A ladder of bounds on the lowest ¹Σ⁺, ³Σ⁺ and ³Π levels of He₃H⁵⁺ (line with spacings R, 3R/2 and R, R = 1.25 bohr)

Two electrons move in the continuum around fixed nuclei: He(1), He(2), He(3) and H lie on a line in that order, with spacings R, 3R/2 and R, where R = 1.25. In atomic units Ĥ = h₁ + h₂ + 1/r₁₂, with h = −∇²/2 − 2/r_He(1) − 2/r_He(2) − 2/r_He(3) − 1/r_H. Energies omit the nuclear repulsion, 2/1.25 + 4/1.25 + 4/1.875 + 2/3.125 + 4/3.125 + 2/4.375 ≈ 9.310. The point group is C∞v, of whose rotations about the z axis only multiples of 45° are used to sort the states. In each of the sectors ¹Σ⁺ (totally symmetric), ³Σ⁺ and ³Π (transforming like x), the levels are E₀ ≤ E₁ ≤ …, with each multiplet counted once. Enclose E₀.

Bounds are rounded outwards (lower ones and ρ down, upper ones up). Percentage gaps come from the printed numbers.

The simplest bound unites the centres. With the hydrogen-like g_A = −∇²/2 − 7/r_A, h = (2/7)g_He(1) + (2/7)g_He(2) + (2/7)g_He(3) + (1/7)g_H, so dropping the repulsion and filling each g's shells gives at least −49 for singlets (1s²) and −30.625 for triplets (1s 2s). The states of h below −1.64 are counted by the eigenvalues above 1 of its Birman–Schwinger kernel. Expanding that in 1540 Sturmians, with a bound on the rest, shows that eigenvalue number 16 is at most 0.966, so there are only 15: 7×σ + 3×π + δ. Gaussian orbitals |i⟩ approximate those, and 2×π + 3×σ more allow for correlation. Bounds on their residuals prove h ≥ Σ eᵢ|i⟩⟨i| − 1.64(1 − P), where P projects on all 22. These are the main ones used below, with their radius about the centre of charge, their mean inverse distance from each kind of centre (which shows where they sit) and their e:

orbital | √⟨r²⟩ | ⟨1/r_He(1)⟩ | ⟨1/r_He(2)⟩ | ⟨1/r_He(3)⟩ | ⟨1/r_H⟩ | e
1σ | 1.28 | 1.16 | 1.77 | 0.53 | 0.31 | −5.152
2σ | 1.53 | 0.52 | 0.59 | 1.86 | 0.74 | −4.490
3σ | 1.76 | 1.56 | 1.19 | 0.59 | 0.36 | −3.840
1π | 1.74 | 0.57 | 0.75 | 0.52 | 0.34 | −2.758
4σ | 2.3 | 0.38 | 0.58 | 0.79 | 1.13 | −2.621
2π | 2.2 | 0.48 | 0.52 | 0.62 | 0.47 | −2.263
3π | 2.8 | 0.46 | 0.48 | 0.43 | 0.40 | −1.698

¹Σ⁺ has 10·11/2 (σ⊗σ) + 5·6/2 (π⊗π) + 1·2/2 (δ⊗δ) = 71 configurations. ³Σ⁺ has 10·9/2 (σ⊗σ) + 5·4/2 (π⊗π) = 55 configurations. ³Π has 10·5 (σ⊗π) + 5·1 (π⊗δ) = 55 configurations. Without repulsion a configuration has its bare energy, the sum of its e. A state with an electron outside P is only known to lie above −5.152 − 1.64 = −6.792, a ceiling on every bound from these orbitals. Bazley's projection restores part of the repulsion: by Cauchy–Schwarz, 1/r₁₂ is at least the operator that is (Q r₁₂ Q)⁻¹ on a set Q of configurations and 0 elsewhere, so that replacement lowers every level.

Alone in Q, a configuration is lifted by 1/⟨r₁₂⟩, which is less than its true ⟨1/r₁₂⟩, while the others stay at their bare energies. The lowest few are:

sector | configuration | bare | ⟨r₁₂⟩ | bare + 1/⟨r₁₂⟩ | ⟨1/r₁₂⟩
¹Σ⁺ | (1σ)² | −5.152 − 5.152 = −10.304 | 1.183 | −9.46 | 1.16
¹Σ⁺ | 1σ 2σ | −5.152 − 4.490 = −9.642 | 2.041 | −9.15 | 0.653
¹Σ⁺ | 1σ 3σ | −5.152 − 3.840 = −8.992 | 1.308 | −8.23 | 1.20
¹Σ⁺ | (2σ)² | −4.490 − 4.490 = −8.980 | 1.442 | −8.29 | 1.11
³Σ⁺ | 1σ 2σ | −5.152 − 4.490 = −9.642 | 2.378 | −9.22 | 0.474
³Σ⁺ | 1σ 3σ | −5.152 − 3.840 = −8.992 | 1.691 | −8.40 | 0.683
³Σ⁺ | 2σ 3σ | −4.490 − 3.840 = −8.330 | 2.777 | −7.97 | 0.433
³Σ⁺ | 1σ 4σ | −5.152 − 2.621 = −7.773 | 2.902 | −7.43 | 0.430
³Π | 1σ 1π | −5.152 − 2.758 = −7.910 | 1.930 | −7.39 | 0.613
³Π | 1σ 2π | −5.152 − 2.263 = −7.415 | 2.466 | −7.01 | 0.485
³Π | 2σ 1π | −4.490 − 2.758 = −7.248 | 2.336 | −6.82 | 0.497
³Π | 1σ 3π | −5.152 − 1.698 = −6.850 | 2.811 | −6.49 | 0.446

With Q made of all configurations of the lowest orbitals (22 s in all), each sector's first two levels are bounded as follows:

orbitals | size of Q in ¹Σ⁺ | E₀ ≥ | E₁ ≥ | size of Q in ³Σ⁺ | E₀ ≥ | E₁ ≥ | size of Q in ³Π | E₀ ≥ | E₁ ≥
1 | 1 | −9.642 | −9.459 | 0 | −9.642 | −8.992 | 0 | −7.910 | −7.415
2 | 3 | −9.466 | −9.094 | 1 | −9.222 | −8.992 | 0 | −7.910 | −7.415
3 | 6 | −9.438 | −9.080 | 3 | −9.205 | −8.394 | 0 | −7.910 | −7.415
5 | 7 | −9.433 | −9.079 | 3 | −9.205 | −8.394 | 3 | −7.415 | −7.389
7 | 16 | −9.421 | −9.057 | 10 | −9.198 | −8.381 | 5 | −7.415 | −7.384
15 | 35 | −9.417 | −9.049 | 24 | −9.195 | −8.369 | 24 | −7.372 | −6.984
18 | 47 | −9.404 | −9.037 | 34 | −9.194 | −8.364 | 36 | −7.360 | −6.981
22 | 71 | −9.396 | −9.030 | 55 | −9.191 | −8.359 | 55 | −7.357 | −6.968

For a normalized ψ of K symmetrized correlated Gaussians, λ = ⟨Ĥ⟩ is an upper bound and r = (Ĥ − λ)ψ is the residual. If λ < ρ ≤ E₁, then (Ĥ − E₀)(Ĥ − ρ) ≥ 0, which gives Temple's E₀ ≥ λ − ‖r‖²/(ρ − λ). Even with half its kinetic energy, h is certified to stay above −8.1. So with T the electrons' kinetic energy and any s > 0, Ĥ + c ≥ (T + s)/2 for c = 16.2 + s/2. Dividing the product by Ĥ + c discounts the residual's short wavelengths, and gives the weighted bound E₀ ≥ λ − μ(ρ + c)/(ρ − λ) for a certified μ ≥ 2⟨r|(T + s)⁻¹|r⟩. Both norms are rounded up far enough to cover the rounding of λ.

¹Σ⁺ has ρ = −9.03, s = 2 and c = 17.2:

K | λ | ‖r‖² | μ | Temple's bound | weighted bound | seconds
4 | −9.064 | 7.65 | 0.258 | −234.1 | −71.060 | 0.1
8 | −9.234 | 8.33 | 0.235 | −50.1 | −18.646 | 0.3
16 | −9.316 | 5.79 | 0.0852 | −29.6 | −11.750 | 0.6
32 | −9.346 | 3.54 | 0.0203 | −20.6 | −9.871 | 1.3
64 | −9.3533 | 1.86 | 0.00357 | −15.11 | −9.4436 | 4.7
128 | −9.35454 | 0.725 | 0.000371 | −11.59 | −9.36388 | 15
256 | −9.354673 | 0.294 | 3.16×10⁻⁵ | −10.261 | −9.355469 | 49

In the last row ρ − λ = 0.324673, so the weighted bound subtracts 3.16×10⁻⁵·8.17/0.324673 ≤ 0.000796.

³Σ⁺ has ρ = −8.359, s = 2 and c = 17.2:

K | λ | ‖r‖² | μ | Temple's bound | weighted bound | seconds
4 | −8.996 | 9.99 | 0.333 | −24.7 | −13.618 | 0.2
8 | −9.105 | 6.97 | 0.139 | −18.45 | −10.753 | 0.4
16 | −9.163 | 5.05 | 0.0473 | −15.45 | −9.684 | 0.9
32 | −9.180 | 2.75 | 0.0108 | −12.53 | −9.297 | 2.0
64 | −9.1841 | 1.21 | 0.00154 | −10.66 | −9.2007 | 5.3
128 | −9.18470 | 0.517 | 0.000181 | −9.811 | −9.18664 | 15
256 | −9.184761 | 0.220 | 1.51×10⁻⁵ | −9.452 | −9.184923 | 52

In the last row ρ − λ = 0.825761, so the weighted bound subtracts 1.51×10⁻⁵·8.841/0.825761 ≤ 0.000162.

³Π has ρ = −6.968, s = 5 and c = 18.7 (its Gaussians also reach ³Φ, which Bazley's bound puts above −6.792):

K | λ | ‖r‖² | μ | Temple's bound | weighted bound | seconds
4 | −7.190 | 5.09 | 0.183 | −30.2 | −16.861 | 0.3
8 | −7.282 | 3.31 | 0.0660 | −17.9 | −9.748 | 0.7
16 | −7.323 | 2.50 | 0.0267 | −14.37 | −8.206 | 1.6
32 | −7.337 | 1.61 | 0.00769 | −11.71 | −7.582 | 3.5
64 | −7.3404 | 0.906 | 0.00169 | −9.78 | −7.3937 | 8.7
128 | −7.34118 | 0.379 | 0.000295 | −8.36 | −7.35046 | 20
256 | −7.34128 | 0.147 | 6.64×10⁻⁵ | −7.736 | −7.34337 | 83

In the last row ρ − λ = 0.37328, so the weighted bound subtracts 6.64×10⁻⁵·11.732/0.37328 ≤ 0.00209.

Here are the lower bounds together. In brackets is each one's gap to the best upper bound, relative to the ionization energy (the ion's ground energy, from a separate trial function, less this level's upper bound: −5.150 + 9.354 = 4.204 for ¹Σ⁺, −5.150 + 9.184 = 4.034 for ³Σ⁺, −5.150 + 7.341 = 2.191 for ³Π).

method | ¹Σ⁺ | ³Σ⁺ | ³Π
united centres | −49 (943%) | −30.625 (531%) | −30.625 (1063%)
bare | −10.304 (23%) | −9.642 (11%) | −7.910 (26%)
Bazley, one configuration | −9.642 (6.8%) | −9.222 (0.92%) | −7.415 (3.4%)
Bazley, 22 orbitals | −9.396 (0.98%) | −9.191 (0.15%) | −7.357 (0.72%)
Temple | −10.261 (22%) | −9.452 (6.6%) | −7.736 (18%)
weighted | −9.355469 (0.019%) | −9.184923 (0.0040%) | −7.34337 (0.095%)
E₀ ∈ | [−9.355469, −9.354673] | [−9.184923, −9.184761] | [−7.34337, −7.34128]

³Σ⁺ − ¹Σ⁺ is in [0.169750, 0.170708], and the first row whose bound on ³Σ⁺ proves that order is "Bazley, one configuration". ³Π − ¹Σ⁺ is in [2.011303, 2.014189], and the first row whose bound on ³Π proves that order is "bare". Adding at least 9.310 for the centres puts ¹Σ⁺ above −0.046, at least 3.954 above separated ground-state He⁺ + He⁺ + He²⁺ + H⁺ (−2 − 2 = −4). Adding at least 9.310 for the centres puts ³Σ⁺ above 0.125, at least 4.125 above separated ground-state He⁺ + He⁺ + He²⁺ + H⁺. The lowest triplet is ³Σ⁺, as the same methods give ³Π ≥ −7.34337 and at least −6.792 in every other sector. The last trial functions have these means, which are not bounds (Σ runs over the electrons, and equivalent centres are averaged):

state | kinetic energy | r₁₂ | 1/r₁₂ | Σ1/r_He(1) | Σ1/r_He(2) | Σ1/r_He(3) | Σ1/r_H
¹Σ⁺ | 3.697 | 1.91 | 0.703 | 1.974 | 2.728 | 1.752 | 0.845
³Σ⁺ | 4.209 | 2.54 | 0.438 | 1.733 | 2.219 | 2.419 | 1.090
³Π | 3.044 | 2.26 | 0.518 | 1.676 | 2.324 | 1.102 | 0.700